# Squares that vanish on the high-spin state: the three half-filled orbitals of BeN at 1.40 Å, taken as a quartet

BeN, with its nuclei 1.40 Å apart along z. We keep 3 electrons in 3 localized ROHF/cc-pVTZ orbitals of the quartet, and freeze the other 8. Half filled in the mean field: 1 = px(N), 2 = py(N), 3 = sp(Be).

H = Σ h_pq E_pq + ½ Σ (pq|rs) (E_pq E_rs − δ_qr E_ps), where E_pq = a†_p↑ a_q↑ + a†_p↓ a_q↓. It is defined by these rounded integrals, in millihartree, with h_pq = h_qp and (pq|rs) = (qp|rs) = (rs|pq). Any others are zero.
h11 = −1306, h22 = −1306, h33 = −808
(11|11) = 622, (11|22) = 562, (11|33) = 245, (22|22) = 622, (22|33) = 245, (33|33) = 399
(12|12) = 30, (13|13) = 4, (23|23) = 4

Proved bounds are rounded outwards. Means, estimates and other approximate numbers below are rounded one at a time, so a list of them can miss its exact total in the last digit, and one that shows as zero may just be small.

The determinant |↑↑↑⟩, with every spin up, is the only one with its spin, so it is an exact eigenstate. Its energy is E₀ = −1306 − 1306 − 808 + 562 + 245 + 245 − 30 − 4 − 4 = −2406. Is it the lowest state of 3 electrons, and by how much? The aim is to decide that by writing H − E₀ as a sum of squares |A|² = A†A with nothing left over.

Diagonalizing in floating point finds no lower state, so try to prove that there is none.

## Which squares can appear

The squares must add up to zero in this state, so each A must annihilate it. Write E12 for E_pq with p = 1 and q = 2, n1 = E11 and T12 = E12 + E21. The state has no singlet pair to remove and no room to add one, so P_pp = a_p↓ a_p↑ and P_pq = a_q↓ a_p↑ + a_p↓ a_q↑ annihilate it, and so do their adjoints. No electron can move either, so E_pq − δ_pq annihilates it too. Operators that remove a triplet pair don't, so the repulsion of triplet pairs has to be disposed of in some other way. Between the pairs pq and rs it is (pr|qs) − (ps|qr), with the lower triangle
12: 532
13: 0, 241
23: 0, 0, 241

## Cancelling the triplet repulsion

Each electron has two partners, so for any symmetric matrix λ we may subtract λ(1) + λ(2) from the repulsion of every pair if we add 2 λ to h. With three orbitals, λ has just as many elements as the triplet matrix, and cancels it exactly. The diagonal needs λ_pp + λ_qq = (pp|qq) − (pq|pq), and the rest λ_pq = (pq|rr) − (pr|rq), where r is the third orbital:
λ11 = 266, λ22 = 266, λ33 = −25

What remains is H − E₀ = Σ M_xy P_x†P_y + f. Between the pairs pq and rs, M is half of (pr|qs) + (ps|qr) for the shifted repulsion:
P11: 90
P22: 30, 90
P33: 4, 4, 449
P12: 0, 0, 0, 30
P13: 0, 0, 0, 0, 4
P23: 0, 0, 0, 0, 0, 4
The one-electron part f vanishes in the high-spin state. With its highest level taken as zero, it is
f = 84 − 84 n3

## Paying for the one-electron part

Let N_s = Σ |P_pp|² + ½ Σ_{p<q} |P_pq|² count the singlet pairs. It equals (3.75 − S(S + 1))/2 for total spin S, and so does the same sum for the adjoints. Call the margin of a matrix the largest γ for which its quadratic form is still a sum of squares after subtracting γ N_s. It is the lowest eigenvalue between normalized pairs, which we round down and check exactly. M has the margin 8, but f favours pairing the electrons in its lowest eigenvectors, and has to be paid for first.

The squares of the adjoints supply one-electron terms. For different p, q and r,
P_pp P_pp† − P_pp† P_pp = 1 − n_p
P_pq P_pq† − P_pq† P_pq = 2 − n_p − n_q
P_pq P_pp† − P_pp† P_pq = −E_pq
P_rq P_rp† − P_rp† P_rq = −E_pq
So look for a symmetric Q with Σ Q_xy (P_y P_x† − P_x† P_y) = f, up to a multiple of the fixed number of electrons. Then what remains is Σ Q_xy P_y P_x† + Σ (M − Q)_xy P_x†P_y. The simplest solution pays for each level with its own P_pp, and for each hop with the P_pp of the lower of its two orbitals:
Q(P33, P33) = 84
Q has the margin 0 and M − Q has 8, so H − E₀ ≥ 8 N_s.

There are more unknowns than equations, so the other pairs can share the load. A numerical search for the largest total margin reaches about 8.0 (computed, not proved), and its rounded Q gains nothing over the simplest solution, so we keep the simplest one.

## Result

So it is proved that the multiplet with S = 3/2 is the only ground state of this Hamiltonian, as Hund's first rule would suggest, with the energy −2406 exactly, and that every other spin lies above it by at least the amount in the table. Only these orbitals take part, and they were optimized for one spin, so this doesn't settle the molecule's own spin.
The last column comes from diagonalizing in floating point, and isn't part of the proof.

| S | N_s | lower bound on its energy minus E₀ | computed |
| --- | --- | --- | --- |
| 1/2 | 1.5 | 12 | 12.0 |

# The same method for the three half-filled orbitals of FeCl(CN)₂ with its Fe–C5 bond stretched to 4.80 Å, taken as a quartet

FeCl(CN)₂, trigonal planar at the metal, with its Fe–C5 bond stretched from 1.92 to 4.80 Å. It lies in the xy plane. Bond lengths in Å: C3–N4, C5–N6 1.17. We keep 3 electrons in 3 localized ROHF/def2-SVP orbitals of the quartet, and freeze the other 66. Half filled in the mean field: 1 = dxz(Fe), 2 = d(Fe), 3 = dyz(Fe).

H = Σ h_pq E_pq + ½ Σ (pq|rs) (E_pq E_rs − δ_qr E_ps), where E_pq = a†_p↑ a_q↑ + a†_p↓ a_q↓. It is defined by these rounded integrals, in millihartree, with h_pq = h_qp and (pq|rs) = (qp|rs) = (rs|pq). Any others are zero.
h11 = −2656, h22 = −2615, h33 = −2589, h13 = −9
(11|11) = 938, (11|22) = 877, (11|33) = 869, (22|22) = 908, (22|33) = 850, (33|33) = 948
(12|12) = 23, (13|13) = 37, (23|23) = 39
(11|13) = −1, (22|13) = 8, (33|13) = −1
(12|23) = −5

The determinant |↑↑↑⟩, with every spin up, is the only one with its spin, so it is an exact eigenstate. Its energy is E₀ = −2656 − 2615 − 2589 + 877 + 869 + 850 − 23 − 37 − 39 = −5363. Is it the lowest state of 3 electrons, and by how much? The aim is to decide that by writing H − E₀ as a sum of squares |A|² = A†A with nothing left over.

Diagonalizing in floating point finds no lower state, so try to prove that there is none.

## Which squares can appear

The state has no singlet pair to remove and no room to add one, so P_pp = a_p↓ a_p↑ and P_pq = a_q↓ a_p↑ + a_p↓ a_q↑ annihilate it, and so do their adjoints. Operators that remove a triplet pair don't, so the repulsion of triplet pairs has to be disposed of in some other way. Between the pairs pq and rs it is (pr|qs) − (ps|qr), with the lower triangle
12: 854
13: 0, 832
23: −13, 0, 811

## Cancelling the triplet repulsion

Each electron has two partners, so for any symmetric matrix λ we may subtract λ(1) + λ(2) from the repulsion of every pair if we add 2 λ to h. The diagonal needs λ_pp + λ_qq = (pp|qq) − (pq|pq), and the rest λ_pq = (pq|rr) − (pr|rq), where r is the third orbital:
λ11 = 437.5, λ22 = 416.5, λ33 = 394.5, λ13 = 13

What remains is H − E₀ = Σ M_xy P_x†P_y + f. Between the pairs pq and rs, M is half of (pr|qs) + (ps|qr) for the shifted repulsion:
P11: 63
P22: 23, 75
P33: 37, 39, 159
P12: 0, 0, 0, 23
P13: −14, −5, −14, 0, 37
P23: 0, 0, 0, −5, 0, 39
The one-electron part f vanishes in the high-spin state. With its highest level taken as zero, it is
f = 20 − n2 − 19 n3 + 17 T13

## Paying for the one-electron part

Let N_s = Σ |P_pp|² + ½ Σ_{p<q} |P_pq|² count the singlet pairs. It equals (3.75 − S(S + 1))/2 for total spin S, and so does the same sum for the adjoints. M has the margin 40.2, but f favours pairing the electrons in its lowest eigenvectors, and has to be paid for first.

The simplest solution pays for each level with its own P_pp, and for each hop with the P_pp of the lower of its two orbitals:
Q(P22, P22) = 1, Q(P33, P33) = 19, Q(P33, P13) = −17
Q has the margin −16.4 and M − Q has 36.7, so H − E₀ ≥ 20.3 N_s.

A numerical search for the largest total margin reaches about 40.3 (computed, not proved), and its rounded Q is
Q(P11, P11) = 3, Q(P33, P33) = 14, Q(P12, P12) = 2, Q(P13, P13) = 6, Q(P23, P23) = 10, Q(P11, P33) = 7, Q(P11, P13) = −4, Q(P33, P13) = −9, Q(P12, P23) = −4
Q has the margin −0.6 and M − Q has 40, so H − E₀ ≥ 39.4 N_s.

## Result

So it is proved that the multiplet with S = 3/2 is the only ground state of this Hamiltonian, as Hund's first rule would suggest, with the energy −5363 exactly, and that every other spin lies above it by at least the amount in the table. Only these orbitals take part, and they were optimized for one spin, so this doesn't settle the molecule's own spin.
The last column comes from diagonalizing in floating point, and isn't part of the proof.

| S | N_s | lower bound on its energy minus E₀ | computed |
| --- | --- | --- | --- |
| 1/2 | 1.5 | 59.1 | 79.1 |

# The same method for the four half-filled orbitals of Ti(CO)₂ with its Ti–C4 bond stretched to 2.65 Å, taken as a quintet

Ti(CO)₂, linear at the metal, with its Ti–C4 bond stretched from 1.97 to 2.65 Å. It lies along z. Bond lengths in Å: Ti–C2 1.97; C2–O3 1.15. We keep 4 electrons in 4 localized ROHF/def2-SVP orbitals of the quintet, and freeze the other 46. Half filled in the mean field: 1 = s(Ti), 2 = πy(Ti–C2), 3 = πx(Ti–C2), 4 = dxy(Ti). Only the repulsion integrals that round to at least 3 millihartree in size are kept, and the mean field of the others is included in h.

H = Σ h_pq E_pq + ½ Σ (pq|rs) (E_pq E_rs − δ_qr E_ps), where E_pq = a†_p↑ a_q↑ + a†_p↓ a_q↓. It is defined by these rounded integrals, in millihartree, with h_pq = h_qp and (pq|rs) = (qp|rs) = (rs|pq). Any others are zero.
h11 = −1057, h22 = −1384, h33 = −1384, h44 = −1550
(11|11) = 252, (11|22) = 285, (11|33) = 285, (11|44) = 328, (22|22) = 438, (22|33) = 409, (22|44) = 468, (33|33) = 438, (33|44) = 468, (44|44) = 630
(12|12) = 7, (13|13) = 7, (14|14) = 15, (23|23) = 14, (24|24) = 17, (34|34) = 17
(14|23) = 7

The determinant |↑↑↑↑⟩, with every spin up, is the only one with its spin, so it is an exact eigenstate. Its energy is E₀ = −1057 − 1384 − 1384 − 1550 + 285 + 285 + 328 + 409 + 468 + 468 − 7 − 7 − 15 − 14 − 17 − 17 = −3209. Is it the lowest state of 4 electrons, and by how much? The aim is to decide that by writing H − E₀ as a sum of squares |A|² = A†A with nothing left over.

Diagonalizing in floating point finds no lower state, so try to prove that there is none.

## Which squares can appear

The state has no singlet pair to remove and no room to add one, so P_pp = a_p↓ a_p↑ and P_pq = a_q↓ a_p↑ + a_p↓ a_q↑ annihilate it, and so do their adjoints. Operators that remove a triplet pair don't, so the repulsion of triplet pairs has to be disposed of in some other way. Between the pairs pq and rs it is (pr|qs) − (ps|qr), with the lower triangle
12: 278
13: 0, 278
14: 0, 0, 313
23: 0, 0, 0, 395
24: 0, −7, 0, 0, 451
34: −7, 0, 0, 0, 0, 451

## Cancelling the triplet repulsion

Each electron has three partners, so for any symmetric matrix λ we may subtract λ(1) + λ(2) from the repulsion of every pair if we add 3 λ to h. The least-squares choice is λ = (v − tr v/6)/2, where v_pq = Σ_r ((pq|rr) − (pr|rq)) is the mean field. Rounded, it is
λ11 = 74, λ22 = 201, λ33 = 201, λ44 = 247

That leaves a much smaller triplet repulsion w,
12: 3
13: 0, 3
14: 0, 0, −8
23: 0, 0, 0, −7
24: 0, −7, 0, 0, 3
34: −7, 0, 0, 0, 0, 3
Take w_pq,rs to be antisymmetric in p, q and in r, s. Up to one-electron terms, this repulsion is ¼ Σ w_pq,rs (E_rp − δ_rp)†(E_qs − δ_qs), summed over all four indices, which is a quadratic form in operators that annihilate the state. Its lowest eigenvalue is at least −3.4, so it becomes a sum of squares when 3.4 Σ |E_pq − δ_pq|² is added. That sum is four times the number of singlet pairs, so 13.6 comes off the energy of every singlet pair. The one-electron terms, ¾ Σ w_pr,qr E_pq, are −1.5 n1 − 0.75 n2 − 0.75 n3 − 1.5 n4, and they join h.

What remains is H − E₀ ≥ Σ M_xy P_x†P_y + f. Between the pairs pq and rs, M is half of (pr|qs) + (ps|qr) for the shifted repulsion, less 13.6 on the diagonal for each P_pp and 6.8 for each P_pq, as those have the squared norm 2:
P11: 90.4
P22: 7, 22.4
P33: 7, 14, 22.4
P44: 15, 17, 17, 122.4
P12: 0, 0, 0, 0, 1.7
P13: 0, 0, 0, 0, 0, 1.7
P14: 0, 0, 0, 0, 0, 0, 4.2
P23: 0, 0, 0, 0, 0, 0, 0, 3.7
P24: 0, 0, 0, 0, 0, 3.5, 0, 0, 11.7
P34: 0, 0, 0, 0, 3.5, 0, 0, 0, 0, 11.7
The one-electron part f vanishes in the high-spin state. With its highest level taken as zero, it is
f = 83.5 − 54.75 n1 − 28.75 n4

## Paying for the one-electron part

Let N_s = Σ |P_pp|² + ½ Σ_{p<q} |P_pq|² count the singlet pairs. It equals (6 − S(S + 1))/2 for total spin S, and so does the same sum for the adjoints. M has the margin 1.1, but f favours pairing the electrons in its lowest eigenvectors, and has to be paid for first.

The simplest solution pays for each level with its own P_pp, and for each hop with the P_pp of the lower of its two orbitals:
Q(P11, P11) = 54.75, Q(P44, P44) = 28.75
Q has the margin 0 and M − Q has 1.1, so H − E₀ ≥ 1.1 N_s.

A numerical search for the largest total margin reaches about 1.2 (computed, not proved), and its rounded Q gains nothing over the simplest solution, so we keep the simplest one.

## Result

So it is proved that the multiplet with S = 2 is the only ground state of this Hamiltonian, as Hund's first rule would suggest, with the energy −3209 exactly, and that every other spin lies above it by at least the amount in the table. Only these orbitals take part, and they were optimized for one spin, so this doesn't settle the molecule's own spin.
The last column comes from diagonalizing in floating point, and isn't part of the proof.

| S | N_s | lower bound on its energy minus E₀ | computed |
| --- | --- | --- | --- |
| 1 | 2 | 2.2 | 36.5 |
| 0 | 3 | 3.3 | 72.0 |

# The same method for the four half-filled orbitals of Ti(CO)₂ with its Ti–C4 bond stretched to 3.75 Å, taken as a quintet

Ti(CO)₂, linear at the metal, with its Ti–C4 bond stretched from 1.97 to 3.75 Å. It lies along z. Bond lengths in Å: Ti–C2 1.97; C2–O3 1.15. We keep 4 electrons in 4 localized ROHF/def2-SVP orbitals of the quintet, and freeze the other 46. Half filled in the mean field: 1 = s(Ti), 2 = πy(Ti–C2), 3 = πx(Ti–C2), 4 = dxy(Ti). Only the repulsion integrals that round to at least 3 millihartree in size are kept, and the mean field of the others is included in h.

H = Σ h_pq E_pq + ½ Σ (pq|rs) (E_pq E_rs − δ_qr E_ps), where E_pq = a†_p↑ a_q↑ + a†_p↓ a_q↓. It is defined by these rounded integrals, in millihartree, with h_pq = h_qp and (pq|rs) = (qp|rs) = (rs|pq). Any others are zero.
h11 = −1030, h22 = −1407, h33 = −1407, h44 = −1565
(11|11) = 251, (11|22) = 270, (11|33) = 270, (11|44) = 310, (22|22) = 451, (22|33) = 421, (22|44) = 477, (33|33) = 451, (33|44) = 477, (44|44) = 635
(12|12) = 6, (13|13) = 6, (14|14) = 11, (23|23) = 15, (24|24) = 17, (34|34) = 17
(14|23) = 6

The determinant |↑↑↑↑⟩, with every spin up, is the only one with its spin, so it is an exact eigenstate. Its energy is E₀ = −1030 − 1407 − 1407 − 1565 + 270 + 270 + 310 + 421 + 477 + 477 − 6 − 6 − 11 − 15 − 17 − 17 = −3256. Is it the lowest state of 4 electrons, and by how much? The aim is to decide that by writing H − E₀ as a sum of squares |A|² = A†A with nothing left over.

Diagonalizing in floating point finds no lower state, so try to prove that there is none.

## Which squares can appear

The state has no singlet pair to remove and no room to add one, so P_pp = a_p↓ a_p↑ and P_pq = a_q↓ a_p↑ + a_p↓ a_q↑ annihilate it, and so do their adjoints. Operators that remove a triplet pair don't, so the repulsion of triplet pairs has to be disposed of in some other way. Between the pairs pq and rs it is (pr|qs) − (ps|qr), with the lower triangle
12: 264
13: 0, 264
14: 0, 0, 299
23: 0, 0, 0, 406
24: 0, −6, 0, 0, 460
34: −6, 0, 0, 0, 0, 460

## Cancelling the triplet repulsion

Each electron has three partners, so for any symmetric matrix λ we may subtract λ(1) + λ(2) from the repulsion of every pair if we add 3 λ to h. The least-squares choice is λ = (v − tr v/6)/2, where v_pq = Σ_r ((pq|rr) − (pr|rq)) is the mean field. Rounded, it is
λ11 = 55, λ22 = 206, λ33 = 206, λ44 = 251

That leaves a much smaller triplet repulsion w,
12: 3
13: 0, 3
14: 0, 0, −7
23: 0, 0, 0, −6
24: 0, −6, 0, 0, 3
34: −6, 0, 0, 0, 0, 3
Up to one-electron terms, this repulsion is ¼ Σ w_pq,rs (E_rp − δ_rp)†(E_qs − δ_qs), summed over all four indices, which is a quadratic form in operators that annihilate the state. Its lowest eigenvalue is at least −3.2, so it becomes a sum of squares when 3.2 Σ |E_pq − δ_pq|² is added. That sum is four times the number of singlet pairs, so 12.8 comes off the energy of every singlet pair. The one-electron terms, ¾ Σ w_pr,qr E_pq, are −0.75 n1 − 0.75 n4, and they join h.

What remains is H − E₀ ≥ Σ M_xy P_x†P_y + f. Between the pairs pq and rs, M is half of (pr|qs) + (ps|qr) for the shifted repulsion, less 12.8 on the diagonal for each P_pp and 6.4 for each P_pq, as those have the squared norm 2:
P11: 128.2
P22: 6, 26.2
P33: 6, 15, 26.2
P44: 11, 17, 17, 120.2
P12: 0, 0, 0, 0, 1.1
P13: 0, 0, 0, 0, 0, 1.1
P14: 0, 0, 0, 0, 0, 0, 1.1
P23: 0, 0, 0, 0, 0, 0, 0, 5.6
P24: 0, 0, 0, 0, 0, 3, 0, 0, 12.1
P34: 0, 0, 0, 0, 3, 0, 0, 0, 0, 12.1
The one-electron part f vanishes in the high-spin state. With its highest level taken as zero, it is
f = 100.5 − 76.75 n1 − 23.75 n4

## Paying for the one-electron part

Let N_s = Σ |P_pp|² + ½ Σ_{p<q} |P_pq|² count the singlet pairs. It equals (6 − S(S + 1))/2 for total spin S, and so does the same sum for the adjoints. M has the margin 0.6, but f favours pairing the electrons in its lowest eigenvectors, and has to be paid for first.

The simplest solution pays for each level with its own P_pp, and for each hop with the P_pp of the lower of its two orbitals:
Q(P11, P11) = 76.75, Q(P44, P44) = 23.75
Q has the margin 0 and M − Q has 0.6, so H − E₀ ≥ 0.6 N_s.

A numerical search for the largest total margin reaches about 0.7 (computed, not proved), and its rounded Q gains nothing over the simplest solution, so we keep the simplest one.

## Result

So it is proved that the multiplet with S = 2 is the only ground state of this Hamiltonian, as Hund's first rule would suggest, with the energy −3256 exactly, and that every other spin lies above it by at least the amount in the table. Only these orbitals take part, and they were optimized for one spin, so this doesn't settle the molecule's own spin.
The last column comes from diagonalizing in floating point, and isn't part of the proof.

| S | N_s | lower bound on its energy minus E₀ | computed |
| --- | --- | --- | --- |
| 1 | 2 | 1.2 | 29.9 |
| 0 | 3 | 1.8 | 69.0 |